Quantum Max Cut on a tree with 13 vertices, with weights

On 13 qubits, hᵢⱼ = (1 − SWAPᵢⱼ)/2 projects on a singlet. Bound the top eigenvalue λ of Σ w hᵢⱼ over the 12 edges:
w = 3 on 4–5, 5–6
w = 2 on 1–2, 2–3, 5–7, 8–9, 9–10, 12–13
w = 1 on 2–12, 7–8, 10–11, 11–12

Bounds are rounded outwards (lower ones down, upper ones up). Percentages come from the printed bounds, and the share of λ that the matching achieves is rounded down.

Any state's score bounds λ from below. A maximum cut, {1,3,5,8,10,12} | {2,4,6,7,9,11,13}, takes every edge, and scores 22/2 as a product state. Singlets on the matching 1–2, 5–6, 7–8, 9–10, 12–13 leave 1/4 on the other edges, and score 10 + 12/4 = 13.

From above, a star of d edges has Σh ≤ (d+1)/2, so the positive parts of 2⟨h⟩ − 1 form a fractional matching. Its dual, yᵢ + yⱼ ≥ w with y = 3 on {5}, 2 on {2,12} and 1 on {8,9,10} (0 elsewhere), gives λ ≤ (22 + 10)/2 = 16.

Squares of Hermitian operators are nonnegative, and expand by h² = h and {hᵢⱼ, hᵢₖ} = (hᵢⱼ + hᵢₖ − hⱼₖ)/2.
  (8 − 5(h₁,₂ + h₂,₃) − h₂,₁₂)² = 64 − 40(h₁,₂ + h₂,₃) − 10h₂,₁₂ − 12.5h₁,₃ − 2.5(h₁,₁₂ + h₃,₁₂), weight 3
  (9 − 5(h₄,₅ + h₅,₆) − 3h₅,₇)² = 81 − 45(h₄,₅ + h₅,₆) − 30h₅,₇ − 12.5h₄,₆ − 7.5(h₄,₇ + h₆,₇), weight 4
  (3 − 2(h₇,₈ + h₈,₉))² = 9 − 6(h₇,₈ + h₈,₉) − 2h₇,₉, weight 10
  (3 − 2(h₈,₉ + h₉,₁₀))² = 9 − 6(h₈,₉ + h₉,₁₀) − 2h₈,₁₀, weight 10
  (3 − 2(h₉,₁₀ + h₁₀,₁₁))² = 9 − 6(h₉,₁₀ + h₁₀,₁₁) − 2h₉,₁₁, weight 10
  (6 − h₂,₁₂ − 2h₁₁,₁₂ − 5h₁₂,₁₃)² = 36 − 7.5h₂,₁₂ − 14h₁₁,₁₂ − 27.5h₁₂,₁₃ − h₂,₁₁ − 2.5h₂,₁₃ − 5h₁₁,₁₃, weight 4
The weighted sum is ≥ 0, with constant 3×64 + 4×81 + 10×9 + 10×9 + 10×9 + 4×36 = 930. Dropping non-edges, each coefficient of −h should reach 60w:
  1–2, 2–3: 3×40 = 120
  2–12: 3×10 + 4×7.5 = 60
  4–5, 5–6: 4×45 = 180
  5–7: 4×30 = 120
  7–8: 10×6 = 60
  8–9: 2×10×6 = 120
  9–10: 2×10×6 = 120
  10–11: 10×6 = 60
  11–12: 4×14 = 56, short by 4
  12–13: 4×27.5 = 110, short by 10
Since h ≤ 1, λ ≤ (930 + 14)/60 < 15.7334.

Diagonalization certifies 15.2848 ≤ λ ≤ 15.2849. Measured from the lower end, the stars are 4.7% off and these squares 2.9%. At level k of a hierarchy, a semidefinite program finds the best sum of squares of degree-k polynomials in Paulis or swaps:
  Pauli level 1 (57 moments): λ ≤ 22.0001, 44% off
  swap level 1 (1229 moments, 0.8 s): λ ≤ 15.3480, 0.41% off
  Pauli level 2 (1229 moments, 1 s): λ ≤ 15.3004, 0.10% off
  swap level 1 plus products of two edges (2247 moments, 5 s): λ ≤ 15.2883, 0.023% off

Uncertified ⟨h⟩ at swap level 1 (in brackets, the top eigenstate), for one edge of each symmetry class: 0.74 (0.74) on 1–2, 0.39 (0.38) on 2–12, 0.72 (0.72) on 4–5, 0.53 (0.52) on 5–7, 0.67 (0.64) on 7–8, 0.74 (0.74) on 8–9, 0.71 (0.70) on 9–10, 0.73 (0.72) on 10–11, 0.50 (0.46) on 11–12, 0.92 (0.93) on 12–13. The relaxation puts 24.013 on the 78 pairs within {1…13}, where a total spin ≥ 1/2 allows (13 − 1)(13 + 3)/8 = 24. That constraint alone gains almost nothing.

By the printed squares alone, the matching achieves 13/15.7334 ≥ 82.6% of λ.